The anatomy of a DQG certificate for SiBr₂, (14e, 10o)

The model geometry is C2v, with these bond lengths in Å: each Si–Br 2.26. Angle: Br1–Si–Br2 102°. H is the Coulomb Hamiltonian of 14 electrons in the 10 natural orbitals of a ¹A₁ CASSCF/cc-pVDZ solution, with 35 inner orbitals (14 a₁, 4 a₂, 5 b₁, 12 b₂) kept full. This finite model is defined by its integrals in double precision, and its lower bounds say nothing about the continuum.

Orbitals (C2v labels; main atomic weights):
1 (a₁): nonbonding; Br 4p 96%
2 (b₂): nonbonding; Br 4p 97%
3 (a₂): nonbonding π; Br 4p 99%
4 (b₁): π(Si–Br); Br 4p 86%, Si 3p 13%
5 (a₁): σ(Si–Br); Br 4p 64%, Si 3s 22%
6 (b₂): σ(Si–Br); Br 4p 78%, Si 3p 20%
7 (a₁): on Si; Si 3s 62%, Si 3p 30%
8 (b₁): π*(Si–Br); Si 3p 82%, Br 4p 12%
9 (a₁): σ*(Si–Br); Si 3p 47%, Br 4p 28%, non-valence 10%
10 (b₂): σ*(Si–Br); Si 3p 61%, Br 4p 23%, non-valence 12%

The determinant Φ with occupations |2222222000⟩ lies at −5433.7667 hartree. E is H's lowest singlet eigenvalue, in millihartree (mEh) from there, and −E will be called the correlation energy. Which spin and symmetry blocks of the D, Q and G conditions carry the lower bound, and which squares hold its slack?

Energy bounds are rounded outwards (lower ones down, upper ones up). The gaps and percentages that follow come from the printed numbers, except the channels' shares in Φ and Ψ, which are rounded to add up to 100%.

⟨H⟩ is linear in the one- and two-electron density matrices (the moments), so its minimum under conditions that every state obeys is a lower bound, here certified in interval arithmetic. The minimizing moments are called the optimum. With annihilators a, occupations n = a†a and their total N, ⟨B†B⟩ ≥ 0 for any linear combination B of monomials aa (D), a†a† (Q) or a†a (G). For aaa (T1) or a†aa (T2), the three-electron terms cancel in ⟨B†B + BB†⟩ ≥ 0. T2′ is ⟨B†B + CC†⟩ ≥ 0, where C is of type a†aa and B adds single annihilators to it. The moments are spin-invariant, and obey the sum rules ⟨X(N − 14)⟩ = ⟨XS_z⟩ = 0 for X = 1 or a†a. So the 14 electrons form 28 singlet and 63 triplet pairs, and the 6 holes 6 and 9. The singlet operators are P(p,q) = (a_p↑a_q↓ + a_q↑a_p↓)/√2, P(p,p) = a_p↑a_p↓ and C(p,q) = (a†_p↑a_q↑ + a†_p↓a_q↓)/√2, and the triplets are represented by R(p,q) = a_p↑a_q↑ and M(p,q) = a†_p↑a_q↓. Each condition thus splits into a singlet and a triplet channel, which are matrices with a row for each operator.

Full CI (1,294 ¹A₁ functions) gives a state Ψ with the leading weights |2222222000⟩ 0.936, |2222220200⟩ 0.032, |2222112011⟩ 0.0049, |2222022020⟩ 0.0032, |2221212101⟩ 0.0024, |2222202002⟩ 0.0022 and occupations 1.998, 1.998, 1.995, 1.992, 1.982, 1.980, 1.924, 0.079, 0.027, 0.024. Ψ proves E ≤ −49.7918 and is numerically exact, so a lower bound's gap to that is its own slack. DQG gives E ≥ −55.10 in 0.4 s, a gap of 5.3082 mEh, or 11% of the correlation energy.

The multipliers found write H − L = Σ w B†B, with L the bound and w ≥ 0 in mEh, up to the sum rules and the spin average. So in Φ the squares add up to −L = 55.1 mEh. These are the largest, with the leading terms of each normalized B (all such details are uncertified).
block | terms of B that annihilate Φ | its other terms | w | ⟨B†B⟩ in Φ | product
Q singlet A₁ | 0.83 P†(7,7) + 0.45 P†(5,7) + 0.16 P†(5,5) + … | 0.17 P†(8,8) + 0.07 P†(10,10) + 0.03 P†(9,9) | 524 | 0.036 | 18.9
G singlet A₁ | 0.60 C(5,9) + 0.56 C(6,10) − 0.29 C(4,8) + … | −0.21 C(7,7) + 0.09 C(9,5) + 0.08 C(10,6) + 0.08 C(3,3) − 0.07 C(8,4) + … | 687 | 0.021 | 14.4
G singlet B₂ | 0.55 C(6,9) + 0.33 C(5,10) − 0.28 C(3,8) + … | 0.06 C(9,6) − 0.05 C(8,3) − 0.04 C(10,7) + 0.03 C(10,5) + 0.03 C(10,1) + … | 637 | 0.0096 | 6.12
D singlet A₁ | 0.71 P(9,9) + 0.66 P(10,10) − 0.15 P(5,9) + … | 0.08 P(5,5) + 0.08 P(7,7) + 0.06 P(6,6) + 0.03 P(5,7) + 0.02 P(2,2) + … | 148 | 0.018 | 2.66
That is 76% of the sum.

In Ψ they add up to the gap, and the bound would be exact if every B annihilated Ψ. These are the largest there.
block | terms of B that annihilate Φ | its other terms | w | ⟨B†B⟩ in Ψ | product
Q singlet A₁ | 0.83 P†(7,7) + 0.45 P†(5,7) + 0.16 P†(5,5) + … | 0.17 P†(8,8) + 0.07 P†(10,10) + 0.03 P†(9,9) | 524 | 0.0010 | 0.524
G singlet A₁ | 0.62 C(5,9) + 0.50 C(7,9) + 0.31 C(4,8) + … | 0.27 C(7,7) − 0.15 C(6,6) − 0.13 C(5,5) + … | 204 | 0.0024 | 0.490
G triplet A₁ | 0.71 M(7,7) + 0.54 M(5,7) + 0.18 M(1,7) + … | −0.01 M(10,6) + … | 453 | 0.00096 | 0.435
G singlet B₂ | 0.65 C(5,10) + 0.39 C(7,10) − 0.33 C(5,6) + … | 0.04 C(10,5) + 0.03 C(10,7) + 0.02 C(10,1) − 0.02 C(8,3) + 0.01 C(9,6) + … | 215 | 0.0015 | 0.323
That is 33% of the sum.

Each channel's share of those two sums, over all its squares before rounding, and the bound without it:
channel | rows | in Φ | in Ψ | E ≥ without it | factor on the gap
D singlet | 55 | 6% | 7% | −56.23 | ×1.21
D triplet | 45 | < 1% | < 1% | −55.10 | ×1.00
Q singlet | 55 | 45% | 22% | −67.47 | ×3.33
Q triplet | 45 | 2% | 11% | −59.16 | ×1.76
G singlet | 100 | 43% | 39% | −127.4 | ×14.6
G triplet | 100 | 4% | 21% | −59.85 | ×1.89

Without the G singlet, the optimum violates G, for example on orbitals 4 [π(Si–Br)], 6 [σ(Si–Br)], 8 [π*(Si–Br)] and 10 [σ*(Si–Br)]. Take B₁ = a†₈↑a₄↑, B₂ = a†₆↑a₁₀↑ and B₃ = a†₆↓a₁₀↓.
rounded mean of | Ψ | optimum
B₁†B₁ = n₄↑(1−n₈↑) = n₄↑ − n₄↑n₈↑ | 0.960 | 0.894
B₂†B₂ = (1−n₆↑)n₁₀↑ = n₁₀↑ − n₆↑n₁₀↑ | 0.006 | 0.027
B₃†B₃ = (1−n₆↓)n₁₀↓ = n₁₀↓ − n₆↓n₁₀↓ | 0.006 | 0.027
B₁†B₂ = a†₄↑a₈↑a†₆↑a₁₀↑ = a†₄↑a†₆↑a₁₀↑a₈↑ | 0.022 | 0.148
B₁†B₃ = a†₄↑a₈↑a†₆↓a₁₀↓ = a†₄↑a†₆↓a₁₀↓a₈↑ | 0.026 | 0.153
B₂†B₃ = a†₁₀↑a₆↑a†₆↓a₁₀↓ = −a†₆↓a†₁₀↑a₁₀↓a₆↑ | 0.002 | −0.001
For B = B₁ − 3B₂ − 3B₃, the last column gives ⟨B†B⟩ = 0.894 + 9×0.027 + 9×0.027 − 6×0.148 − 6×0.153 − 18×0.001 = −0.444, against 0.816 in Ψ.

Without the Q singlet, the optimum violates Q, for example on orbitals 7 [on Si] and 8 [π*(Si–Br)]. Take B₁ = a†₈↑a†₈↓ and B₂ = a†₇↑a†₇↓.
rounded mean of | Ψ | optimum
B₁†B₁ = (1−n₈↑)(1−n₈↓) = 1 − n₈↑ − n₈↓ + n₈↑n₈↓ | 0.956 | 0.945
B₂†B₂ = (1−n₇↑)(1−n₇↓) = 1 − n₇↑ − n₇↓ + n₇↑n₇↓ | 0.035 | 0.025
B₁†B₂ = a₈↓a₈↑a†₇↑a†₇↓ = a†₇↑a†₇↓a₈↓a₈↑ | −0.177 | −0.183
In the last column the cross term's size exceeds the Cauchy–Schwarz limit √(0.945×0.025) = 0.154. For B = B₁ + 4B₂, ⟨B†B⟩ = 0.945 + 16×0.025 − 8×0.183 = −0.119, against 0.100 in Ψ.

Without the G triplet, the optimum violates G, for example on orbitals 5 [σ(Si–Br)] and 7 [on Si]. Take B₁ = a†₅↑a₇↓ and B₂ = a†₇↑a₇↓.
rounded mean of | Ψ | optimum
B₁†B₁ = (1−n₅↑)n₇↓ = n₇↓ − n₅↑n₇↓ | 0.008 | 0.006
B₂†B₂ = (1−n₇↑)n₇↓ = n₇↓ − n₇↑n₇↓ | 0.003 | −0.002
B₁†B₂ = −n₇↓a†₇↑a₅↑ | −0.003 | −0.009
The last column's −0.002 for B₂ is already impossible, and the cross term makes it worse. For B = B₁ + B₂, ⟨B†B⟩ = 0.006 − 0.002 − 2×0.009 = −0.014, against 0.005 in Ψ.

Without the Q triplet, the optimum violates Q, for example on orbitals 5, 6 [σ(Si–Br)] and 9, 10 [σ*(Si–Br)]. Take B₁ = a†₅↑a†₁₀↑ and B₂ = a†₆↑a†₉↑.
rounded mean of | Ψ | optimum
B₁†B₁ = (1−n₅↑)(1−n₁₀↑) = 1 − n₅↑ − n₁₀↑ + n₅↑n₁₀↑ | 0.0065 | 0.0057
B₂†B₂ = (1−n₆↑)(1−n₉↑) = 1 − n₆↑ − n₉↑ + n₆↑n₉↑ | 0.0056 | 0.0043
B₁†B₂ = a₁₀↑a₅↑a†₆↑a†₉↑ = a†₆↑a†₉↑a₁₀↑a₅↑ | −0.0056 | −0.0068
In the last column the cross term's size exceeds the Cauchy–Schwarz limit √(0.0057×0.0043) = 0.0050. For B = B₁ + B₂, ⟨B†B⟩ = 0.0057 + 0.0043 − 2×0.0068 = −0.0036, against 0.0009 in Ψ.

Without the D singlet, the optimum violates D, for example on orbitals 7 [on Si], 8 [π*(Si–Br)] and 10 [σ*(Si–Br)]. Take B₁ = a₇↓a₇↑, B₂ = a₈↓a₈↑ and B₃ = a₁₀↓a₁₀↑.
rounded mean of | Ψ | optimum
B₁†B₁ = n₇↑n₇↓ | 0.959 | 0.954
B₂†B₂ = n₈↑n₈↓ | 0.035 | 0.040
B₃†B₃ = n₁₀↑n₁₀↓ | 0.006 | 0.007
B₁†B₂ = a†₇↑a†₇↓a₈↓a₈↑ | −0.177 | −0.189
B₁†B₃ = a†₇↑a†₇↓a₁₀↓a₁₀↑ | −0.043 | −0.058
B₂†B₃ = a†₈↑a†₈↓a₁₀↓a₁₀↑ | 0.009 | −0.003
For B = B₁ + 3B₂ + 3B₃, the last column gives ⟨B†B⟩ = 0.954 + 9×0.040 + 9×0.007 − 6×0.189 − 6×0.058 − 18×0.003 = −0.159, against 0.170 in Ψ.

Dropping a single symmetry block of G gives these lower bounds, and factors on the gap.
symmetry | rows | singlet | triplet
A₁ | 30 | −116.4 (×12.5) | −59.10 (×1.75)
A₂ | 20 | −55.40 (×1.06) | −55.15 (×1.01)
B₁ | 22 | −55.60 (×1.09) | −55.17 (×1.01)
B₂ | 28 | −78.0 (×5.31) | −55.54 (×1.08)

Adding three-index channels to DQG, one at a time:
added | rows | E ≥ | gap closed | seconds
T1 doublet | 330 | −52.90 | 41% | 1.3
T1 quartet | 120 | −54.90 | 3.8% | 0.7
T2′ doublet | 1010 | −49.9284 | 97% | 7.2
T2′ quartet | 450 | −51.94 | 60% | 1.1
all four | 1910 | −49.9284 | 97% | 10